11 repelling beads joined by 14 springs

Classical beads a to k move in three dimensions. Each of the springs ab, ah, ai, bc, bd, be, cd, ef, fg, fj, fk, gh, gi, jk has the energy r²/2, and each of the 55 pairs of beads adds 1/r, r being their distance. Springs can cross. Enclose the lowest energy E₀.

Bounds are rounded outwards (lower ones down, upper ones up), the best c down, and energies in other dimensions up. Unless stated otherwise, gaps come from the printed bounds.

For any w > 0, 1/r ≥ m(w) − wr²/2 with m = (3/2)w^(1/3), and equality at w = 1/r³. Giving each pair a weight w leaves Σ m(w) plus a quadratic form in the positions, with the matrix Ω = L − L(w), where L is the springs' graph Laplacian and L(w) that of the weights. So Ω ⪰ 0 proves E₀ ≥ Σ m(w).

Equal weights. The degrees are 3, 4, 2, 2, 2, 4, 3, 2, 2, 2, 2, and det(λ − L) = λ(λ − 2)(λ − 3)²(λ − 5)(λ² − 3λ + 1)(λ⁴ − 12λ³ + 46λ² − 61λ + 22). Its lowest nonzero root, 0.382, must cover the eigenvalue 11w of L(w), so w = 0.03472 (rounded down) and E₀ ≥ 26.91.

Paths. There are 14, 17, 16, 8 pairs at graph distances D = 1, 2, 3, 4. Try w = c/D³. By Cauchy–Schwarz a pair's r² is at most D times the sum of r² along a shortest path, so it loads each spring there by c/D², shared equally among such paths. The loads, divided by c, are
ab fg: 1 + 5/4 + 6/9 + 2/16 = 3.0417
be ef: 1 + 4/4 + (17/3)/9 + (16/3)/16 = 2.963
bc bd fj fk: 1 + 2/4 + 3/9 + 3/16 = 2.0208
ah ai gh gi: 1 + 2/4 + (19/6)/9 + (4/3)/16 = 1.9352
cd jk: 1
Loads up to 1 keep Ω ⪰ 0, so c ≈ 0.3288. The unrounded c gives m ≈ 1.0353, 0.5176, 0.3451, 0.2588 and E₀ ≥ 30.88. Testing Ω directly allows c = 0.4454, for 34.17.

Free weights. E is convex in the Gram matrix of the beads, so its minimum in 10 dimensions is easy to find, and its unrounded distances give the best w, here rounded down.
pairs | D | r | w | m | r in 3D
ab fg | 1 | 1.598 | 0.244 | 0.9373 | 1.60
ah ai gh gi | 1 | 1.262 | 0.497 | 1.1882 | 1.26
bc bd fj fk | 1 | 1.260 | 0.499 | 1.1898 | 1.26
be ef | 1 | 1.561 | 0.262 | 0.9598 | 1.56
cd jk | 1 | 0.954 | 1.15 | 1.5715 | 0.95
ac ad gj gk | 2 | 2.626 | 0.0552 | 0.5711 | 2.63
ae eg | 2 | 2.133 | 0.103 | 0.7031 | 2.13
ag | 2 | 1.781 | 0.177 | 0.8422 | 1.78
bf | 2 | 2.985 | 0.0375 | 0.5021 | 2.99
bh bi fh fi | 2 | 2.627 | 0.0551 | 0.5708 | 2.63
ce de ej ek | 2 | 2.590 | 0.0575 | 0.5790 | 2.59
hi | 2 | 1.382 | 0.379 | 1.0855 | 1.38
af bg | 3 | 2.806 | 0.0452 | 0.5343 | 2.81
bj bk cf df | 3 | 4.096 | 0.0145 | 0.3658 | 4.10
ch ci dh di hj hk ij ik | 3 | 3.700 | 0.0197 | 0.4051 | 3.61–3.79
eh ei | 3 | 2.599 | 0.0569 | 0.5769 | 2.60
aj ak cg dg | 4 | 3.995 | 0.0156 | 0.3748 | 4.00
cj ck dj dk | 4 | 5.134 | 0.00738 | 0.2920 | 5.09–5.18
Ω has the diagonal 1.295, 2.274, 0.154, 0.154, 0.926, 2.274, 1.295, 0.381, 0.381, 0.154, 0.154, and exact elimination finds only the positive pivots 1.30, 1.83, 0.03, 0.008, 0.181, 0.250, 0.271, 0.001, 0.001, 0.002. So E₀ ≥ 36.762. Weights of 14 digits (0.01 s) give 36.7848, and with the best of 150 descents in 3D,
36.7848 ≤ E₀ ≤ 36.7868.

Relative to the upper bound, the gap is 27% with equal weights, 16% with paths, 7.1% with the best c and 0.0054% with free weights. The relaxed optimum spans 5 dimensions (numerically), with Σx² = 31.9, 12.1, 0.954, 0.455, 0.455 along its principal axes. The trial has Σx² = 32.0, 12.1, 1.86. Of the gap, from unrounded values, under 0.1% is the quadratic form Ω, and the tangents lose over 99.9%, led by the rows of ch (95.3%) and cj (4.4%). The best energies found in 1D (45.1876) and in 2D (37.2372) obey the same bound.